The form factor and contact density of an electron screened by a frozen 1s cloud, for l = 0

One particle moves in the 3D continuum with H = −½∇² + V, where V = −5/r + (−1/r − 6) exp(−12r). Its lowest state with angular momentum l = 0 is ψ, with energy E₀. Enclose the form factor F = ⟨sin(qr)/(qr)⟩ at q = 11/2 and the contact density 2π|ψ(0)|², using trial functions that are exp(−κr) times a polynomial of n terms. Bounds are rounded outwards. Widths are taken from the printed bounds; other table entries, intermediate steps and diagnostics use unrounded values.

The bound τ is rounded up, except where it multiplies another number. The table's energies E and the margin after “within” are rounded up too.

The cloud's potential is positive, so V ≥ −6/r, and the second l = 0 level is at least that Coulomb problem's, β = −9/2.

Take the radial trial function φ = g = exp(−6r). Averages over the density g²r² are [rᵏ exp(−μr)] = 864(k + 2)!/(12 + μ)^(k + 3). Hφ = hg, with h = 1/r − 18 + (−1/r − 6) exp(−12r). So E = [h] = 6 − 18 − 3/2 − 3/4 = −57/4 = −14.25, and [h²] = 613/3 ≈ 204.333, which before rounding leaves the variance σ² ≈ 1.2708. By Temple and Eckart, φ's angle to ψ has tan θ ≤ τ = σ/(β − E) = 1.1273/9.7500 ≈ 0.11563.

Expanding ⟨ψ|A|φ⟩ about either state shows that their means differ by at most τ(Δ + Δ_ψ), where Δ and Δ_ψ are the standard deviations of A in φ and ψ. For A = sin(11r/2)/(11r/2), φ has ⟨A⟩ = 331776/485809 ≈ 0.6829 and ⟨A²⟩ = 144/265, so Δ = 0.2775. The gap limits ψ's spread: Aψ's excited part has the energy ½⟨A′²⟩, so Δ_ψ² ≤ ⟨A′²⟩/(2(β − E)) ≤ 0.6228², as |A′| ≤ 11/4. So ⟨A⟩ ≤ 0.6829 + 0.1156×(0.2775 + 0.6228) < 0.7871, and likewise ⟨A⟩ ≥ 0.578.

Schwinger's identity gives 2π|ψ(0)|² = ⟨V′⟩, so take A = V′ = 5/r² + (1/r² + 12/r + 72) exp(−12r), which lies between 0 and 6/r² ≤ 48T by Hardy's inequality. For l = 0, the kinetic energy T obeys T/2 − 6/r ≥ −36, so T ≤ 2(H + 36). The error δ = φ − ψ cos θ has ‖δ‖² ≤ τ²/(1 + τ²) = 0.0132 and, by Temple, ⟨δ|H − E₀|δ⟩ = E − E₀ ≤ σ²/(β − E) = 0.1304. So ⟨δ|T|δ⟩ ≤ 2(0.130 + 0.0132×21.75) ≈ 0.835. In φ, ⟨A⟩ = 423, and since √⟨A⟩ is a norm, cos θ √⟨A⟩ in ψ is within 6.33 of 20.57. That gives [202, 734] for 2π|ψ(0)|².

Each row takes the round κ with the least τ, in a range set by a numerical estimate of ⟨r⟩, with round coefficients up to n = 2 and Ritz vectors beyond, all evaluated in exact rationals. The times leave out the search:
n | κ | ms | E | σ | τ | F in φ | in ψ | ⟨V′⟩ in φ | in ψ
1 | 6 | 0.5 | −14.2500 | 1.13 | 0.116 | 0.6829 | [0.578, 0.788] | 423.0 | [202, 734]
2 | 6 | 0.9 | −14.2807 | 0.854 | 0.0873 | 0.6733 | [0.594, 0.753] | 405.7 | [235, 627]
3 | 13/2 | 3 | −14.3094 | 0.0671 | 0.00684 | 0.6489 | [0.642, 0.656] | 382.3 | [367, 398]
4 | no smaller τ found | – | – | – | – | – | – | – | –
6 | 8 | 5 | −14.3094 | 0.0119 | 0.00122 | 0.6489 | [0.6478, 0.6501] | 382.4 | [379.7, 385.0]
8 | 17/2 | 7 | −14.3094 | 0.00159 | 0.000163 | 0.64894 | [0.64879, 0.64910] | 382.37 | [382.01, 382.72]
12 | 9 | 17 | −14.3094 | 3.03×10⁻⁵ | 3.09×10⁻⁶ | 0.6489414 | [0.6489385, 0.6489443] | 382.367 | [382.360, 382.374]

The last intervals are 0.00089% and 0.0037% of their middles wide. Finite differences (uncertified) give F = 0.6489 and 2π|ψ(0)|² = 382.4, and the rest of the spectrum from −3.3, so β keeps 89% of the gap. The worked φ's true tan θ is 0.061, against 0.12. For F, the true Δ_ψ is 0.299, against the last row's bound of 0.621. The worked φ's own value at the origin would give 432.0, and its ⟨V′⟩ is 423.0.